Relaxation rate of a birth–death process with division

A count n = 0, 1, 2, … rises by one at rate b(n) = 2 + 6n (inflow + division) and falls by one at rate d(n) = 0.2n(n − 1)(n − 2) + 0.5n(n + 6) (three-body loss + recombination with an excess partner). Bound the generator's gap Δ, with no cut-off on n.

Bounds are rounded outwards (lower ones down, upper ones up), and the constant B in Hardy's inequality is rounded up. Percentages come from the printed bounds.

For any observable f, the differences f(n+1) − f(n) decay under a tridiagonal matrix whose row n is −d(n), a(n) = b(n) + d(n+1), −b(n+1). Constants drop out, so its lowest level is Δ. A positive trial vector with successive ratios v(n) gives Chen's Barta-type bound Δ ≥ inf κ(n), κ = a(n) − d(n)/v(n−1) − b(n+1)v(n).
With v = 1, κ = 0.6n² + 0.4n − 2.5, and runs −2.5, −1.5, 0.7, 4.1, 8.7, 14.5, …. Its least value is at n = 0, and gives no bound.

From π(n+1)/π(n) = b(n)/d(n+1), the equilibrium π runs 0.2725, 0.1557, 0.1557, 0.1483, 0.1196, 0.0787, 0.0420, 0.0182, 0.0065, …, with median 2 and peaks at 0 and 2. Hardy's inequality gives Δ ≥ 1/(4B), where B is the largest product of a tail's probability and the resistance Σ1/(πb) between it and the median. From the unrounded π, the largest on each side are 0.2725 × 2.637 for n ≤ 0 and 0.2676 × 0.7957 for n ≥ 4. So Δ ≥ 1/(4 × 0.719) ≥ 0.347.

To force κ ≥ x, take p(n) = b(n+1)v(n) from the pivots p(n) = a(n) − x − b(n)d(n)/p(n−1):
n | b | d | a | p at x = 1.76, rounded down | at 1.77, up
0 | 2 | 0 | 5.5 | 3.74 | 3.73
1 | 8 | 3.5 | 16 | 6.753 | 6.724
2 | 14 | 8 | 28.7 | 10.35 | 10.28
3 | 20 | 14.7 | 44.8 | 14.63 | 14.44
4 | 26 | 24.8 | 65.5 | 19.66 | 19.08
5 | 32 | 39.5 | 92 | 25.94 | 23.99
6 | 38 | 60 | 125.5 | 35.84 | 28.7
7 | 44 | 87.5 | 167.2 | 58.01 | 31.29
8 | 50 | 123.2 | 218.3 | – | 19.67
9 | 56 | 168.3 | 280 | – | −200.9
As p(7) ≥ b(8), continue with v = 1. Then κ(8 + j) − 1.76 ≥ 0.6j² + 10j + 37.34 ≥ 0, so Δ ≥ 1.76. The pivot −200.9 shows that a finite block has a level at or below 1.77, so Δ ≤ 1.77.

The same two tests, with x optimized:
pivots kept | tail v | Δ ≥ | Δ ≤ | width over the best upper bound | seconds
2 | 1 | none | 3.30 | – | 0.03
3 | 1 | none | 2.48 | – | 0.04
5 | 1 | 1.43 | 1.92 | 28% | 0.03
7 | 1 | 1.749 | 1.787 | 2.1% | 0.04
9 | 1 | 1.76704 | 1.7692 | 0.12% | 0.04
10 | 1 | 1.76768 | 1.76810 | 0.024% | 0.04
12 | 1 | 1.76780 | 1.76783 | 0.0017% | 0.04

So 1.76780 ≤ Δ ≤ 1.76783, a width of 0.0017% of the upper bound. Hardy reaches 20% of that bound. The test function n has ⟨b⟩/Var n ≈ 15.4/4.02, about 2.17 times that bound (uncertified).